One electron in LiH₄⁶⁺, with neighbouring nuclei 0.5 bohr apart

Nuclei of charges 3, 1, 1, 1 and 1 are fixed with the last four 0.5 bohr from the first, along ±x and ±y. In atomic units and in the continuum, an electron has h = −∇²/2 − Σ Zₖ/rₖ. Bound its lowest level E.

Final and intermediate bounds are rounded outwards (lower ones down, upper ones up), with their coefficients and those of P rounded in the safe direction and distances between nuclei down. Gaps come from the printed bounds.

1. The united atom. With kinetic shares 3/7, 1/7, 1/7, 1/7, 1/7, h is an average of atoms of charge 7, so E ≥ −7²/2 = −24.5.

2. One function on each nucleus. With K = (κ² − ∇²)/2, each 1/rₖ is K/κ on e^(−κrₖ) and at most K/(2κ) on its K-orthogonal complement (Coulomb Sturmians). In K's inner product their normalized overlap is S = (1 + κd)e^(−κd) at distance d. So h's nth level is at least −κ²/2 if Σ Zₖ + λₙ ≤ 2κ, where λₙ is the nth largest eigenvalue of SₖₗZₗ.
At κ = 5.21, S is at most 0.2665 (d = 0.5), 0.1177 (d = 0.5√2) and 0.0340 (d = 1), and λ₁ is at most the largest row sum with the weights 1, 0.38, 0.38, 0.38, 0.38:
nucleus 1: 3 + 1.52·0.2665 ≤ 3.406
nuclei 2, 3, 4 and 5: 1 + (3·0.2665 + 0.76·0.1177 + 0.38·0.0340)/0.38 ≤ 3.374
As 7 + 3.406 ≤ 2·5.21, E ≥ −5.21²/2 ≥ −13.58.

3. Sharing between pairs of nuclei. Take a charge 3/4 from each end of 1–2, 1–3, 1–4, 1–5 and a charge 1/4 from each end of 2–3, 4–5, and share the kinetic energy in proportion to charge. That makes h an average of diatomics h′ with charges 7/2 and 7/2. Let R be a diatomic's length, and r₁ and r₂ the distances to its ends. Put ξ = (r₁ + r₂)/R, η = (r₂ − r₁)/R, x = η² and ψ = (ξ + c)^σ·e^(−pξ)P(x), with σ = 7R/(2p) − 1. Then h′ψ/ψ + 2p²/R² = (GP/P − f)/(2r₁r₂), where y = 1/(ξ + c),
f = σ[2pc + σ + 1 − 2(p(c² − 1) + cσ)y + (σ − 1)(c² − 1)y²] and GP = (1 − x)(p²P − 2P′ − 4xP″) + 4xP′.
By Barta's inequality, P > 0 and GP ≥ P·max f prove that h′ is at least −2p²/R². P comes from the power series, and a polynomial is nonnegative on [0, 1] if its coefficients' running sums are.
R = 0.5, p = 1.35: σ = 3.5/2.7 − 1 ≈ 0.29630, and c = 0.9 gives f ≤ 1.105 − 0.006y + 0.040y² ≤ 1.113 for 0 < y ≤ 1/1.9. P = 1 + 0.35x + 0.04x² has GP − 1.113P = 0.0095 + 0.045825x + 0.190505x² − 0.0729x³, with running sums 0.0095, 0.055325, 0.24583, 0.17293. So h′ ≥ −2·1.35²/0.5² ≥ −14.58.
R = 1, p = 2.28: σ = 7/4.56 − 1 ≈ 0.53509, and c = 0.89 gives f ≤ 2.994 − 0.002y + 0.052y² ≤ 3.008 for 0 < y ≤ 1/1.89. P = 1 + 1.095x + 0.314x² + 0.042x³ has GP − 3.008P = 0.0004 + 0.002088x + 0.0155376x² + 0.2236992x³ − 0.2183328x⁴, with running sums 0.0004, 0.002488, 0.0180256, 0.2417248, 0.023392. So h′ ≥ −2·2.28²/1² ≥ −10.40.
Hence E ≥ −(6/7)·14.58 − (1/7)·10.40 = −2447/175 ≥ −13.99.

4. A trial state. Put (2 + s)e^(−s) at nucleus 1, with s = 4.8r. Its kinetic energy is (7/26)·4.8², and its potential is 4.8·v(s), with v = 1/s − (1/s + 33/26 + 7s/13 + s²/13)e^(−2s).
Charge 3 at the centre: v = 19/26.
Charge 4 at distance 0.5: s = 2.4 and v ≥ 0.38851.
So E ≤ (7/26)·4.8² − 4.8·(3·(19/26) + 4·0.38851) ≤ −11.77.

Result: −13.58 ≤ E ≤ −11.77. Relative to the trial state's total binding, 11.77, the gaps are 108% (united atom), 15.4% (Sturmians) and 18.9% (pairs of nuclei). A Gaussian basis gives −11.85 (uncertified), 1.73 above the lower bound and 0.08 below the upper. The nuclei repel by 12/0.5 + 4/(0.5√2) + 2 ≥ 31.65, so the total is at least 18.07, above the −9/2 of separated nuclei.

Second case. Nuclei of charges 3, 1, 1, 1 and 1 are fixed with the last four 0.8 bohr from the first, along ±x and ±y.

1. The united atom. As in the last case.

2. One function on each nucleus.
At κ = 5.05, S is at most 0.0887 (d = 0.8), 0.0222 (d = 0.8√2) and 0.0029 (d = 1.6), and λ₁ is at most the largest row sum with the weights 1, 0.13, 0.13, 0.13, 0.13:
nucleus 1: 3 + 0.52·0.0887 ≤ 3.047
nuclei 2, 3, 4 and 5: 1 + (3·0.0887 + 0.26·0.0222 + 0.13·0.0029)/0.13 ≤ 3.095
As 7 + 3.095 ≤ 2·5.05, E ≥ −5.05²/2 ≥ −12.752.

3. Sharing between pairs of nuclei. Take a charge 3/4 from each end of 1–2, 1–3, 1–4, 1–5 and a charge 1/4 from each end of 2–3, 4–5, and share the kinetic energy in proportion to charge. That makes h an average of diatomics h′ with charges 7/2 and 7/2.
R = 0.8, p = 1.93: σ = 5.6/3.86 − 1 ≈ 0.45078, and c = 0.9 gives f ≤ 2.220 − 0.035y + 0.048y² ≤ 2.22 for 0 < y ≤ 1/1.9. P = 1 + 0.752x + 0.159x² has GP − 2.22P = 0.0009 + 0.0107848x + 0.6181543x² − 0.5922591x³, with running sums 0.0009, 0.0116848, 0.6298391, 0.03758. So h′ ≥ −2·1.93²/0.8² ≥ −11.641.
R = 1.6, p = 3.31: σ = 11.2/6.62 − 1 ≈ 0.69184, and c = 0.9 gives f ≤ 5.293 + 0.009y + 0.041y² ≤ 5.310 for 0 < y ≤ 1/1.9. P = 1 + 2.82x + 1.82x² + 0.52x³ + 0.09x⁴ has GP − 5.310P = 0.0061 + 0.045902x + 0.1797x² − 0.20413x³ + 1.290977x⁴ − 0.986049x⁵, with running sums 0.0061, 0.052002, 0.231702, 0.027572, 1.318549, 0.3325. So h′ ≥ −2·3.31²/1.6² ≥ −8.560.
Hence E ≥ −(6/7)·11.641 − (1/7)·8.560 ≥ −11.201.

4. A ball around each nucleus. For any vector field F, −∇² ≥ div F − F². Take F outward, of size Z(1 − x²) with x = r/a, in disjoint balls of radius a, and zero outside. In a ball that leaves the potential −W, with W ≤ Z²(1 − x²)²/2 + 2Zx/a + Σ Zₖ/(dₖ − ax), summed over the other nuclei at distances dₖ. That sum is convex, so it lies below its chord. The resulting quartic is convex for x ≥ 0.6, and below that x² − x⁴/2 ≥ 0.82x². Outside the balls the attraction is harmonic, so it peaks on a surface, where it's below W. Hence E ≥ −max W.
Nucleus 1, a = 0.44: the chord runs from 4/0.8 = 5 to 4/0.36 ≤ 11.12, so
W ≤ 9.5 + 19.76x − 9x² + 9x⁴/2 ≤ max(9.5 + 0.6·19.76 − 0.36·7.38, 24.76) = 24.76.
Nuclei 2, 3, 4 and 5, a = 0.36: the chord runs from 3/0.8 + 2/1.131 + 1/1.6 ≤ 6.144 to 3/0.44 + 2/0.771 + 1/1.24 ≤ 10.22, so
W ≤ 6.644 + 9.632x − x² + x⁴/2 ≤ max(6.644 + 0.6·9.632 − 0.36·0.82, 15.776) = 15.776.
So E ≥ −24.76.

5. A trial state. Put e^(−s) at nucleus 1, with s = 3.2r. Its kinetic energy is (1/2)·3.2², and its potential is 3.2·v(s), with v = 1/s − (1/s + 1)e^(−2s).
Charge 3 at the centre: v = 1.
Charge 4 at distance 0.8: s = 2.56 and v ≥ 0.38231.
So E ≤ (1/2)·3.2² − 3.2·(3 + 4·0.38231) ≤ −9.373.

Result: −11.201 ≤ E ≤ −9.373. Relative to the trial state's total binding, 9.373, the gaps are 161% (united atom), 36.1% (Sturmians), 19.5% (pairs of nuclei) and 164% (balls). The nuclei repel by 12/0.8 + 4/(0.8√2) + 2/1.6 ≥ 19.785, so the total is at least 8.584, above the −9/2 of separated nuclei.

Third case. Nuclei of charges 3, 1, 1, 1 and 1 are fixed with the last four 1.65 bohr from the first, along ±x and ±y.

1. The united atom. As in the last case.

2. One function on each nucleus.
At κ = 5.01, S is at most 0.0024 (d = 1.65), 0.0002 (d = 1.65√2) and 0.0001 (d = 3.3), and λ₁ is at most the largest row sum with the weights 1, 0.01, 0.01, 0.01, 0.01:
nucleus 1: 3 + 0.04·0.0024 ≤ 3.001
nuclei 2, 3, 4 and 5: 1 + (3·0.0024 + 0.02·0.0002 + 0.01·0.0001)/0.01 ≤ 1.721
As 7 + 3.001 ≤ 2·5.01, E ≥ −5.01²/2 ≥ −12.551.

3. A ball around each nucleus.
Nucleus 1, a = 0.9075: the chord runs from 4/1.65 ≤ 2.425 to 4/0.7425 ≤ 5.388, so
W ≤ 6.925 + 9.575x − 9x² + 9x⁴/2 ≤ max(6.925 + 0.6·9.575 − 0.36·7.38, 12) = 12.
Nuclei 2, 3, 4 and 5, a = 0.7425: the chord runs from 3/1.65 + 2/2.333 + 1/3.3 ≤ 2.979 to 3/0.9075 + 2/1.5905 + 1/2.5575 ≤ 4.955, so
W ≤ 3.479 + 4.670x − x² + x⁴/2 ≤ max(3.479 + 0.6·4.670 − 0.36·0.82, 7.649) = 7.649.
So E ≥ −12.

4. A trial state. Put e^(−s) at nucleus 1, with s = 3r. Its kinetic energy is (1/2)·3², and its potential is 3·v(s), with v = 1/s − (1/s + 1)e^(−2s).
Charge 3 at the centre: v = 1.
Charge 4 at distance 1.65: s = 4.95 and v ≥ 0.20195.
So E ≤ (1/2)·3² − 3·(3 + 4·0.20195) ≤ −6.923.

Result: −12 ≤ E ≤ −6.923. Relative to the trial state's total binding, 6.923, the gaps are 254% (united atom), 81.3% (Sturmians) and 73.3% (balls). The nuclei repel by 12/1.65 + 4/(1.65√2) + 2/3.3 ≥ 9.592, so the total is at least −2.408, above the −9/2 of separated nuclei.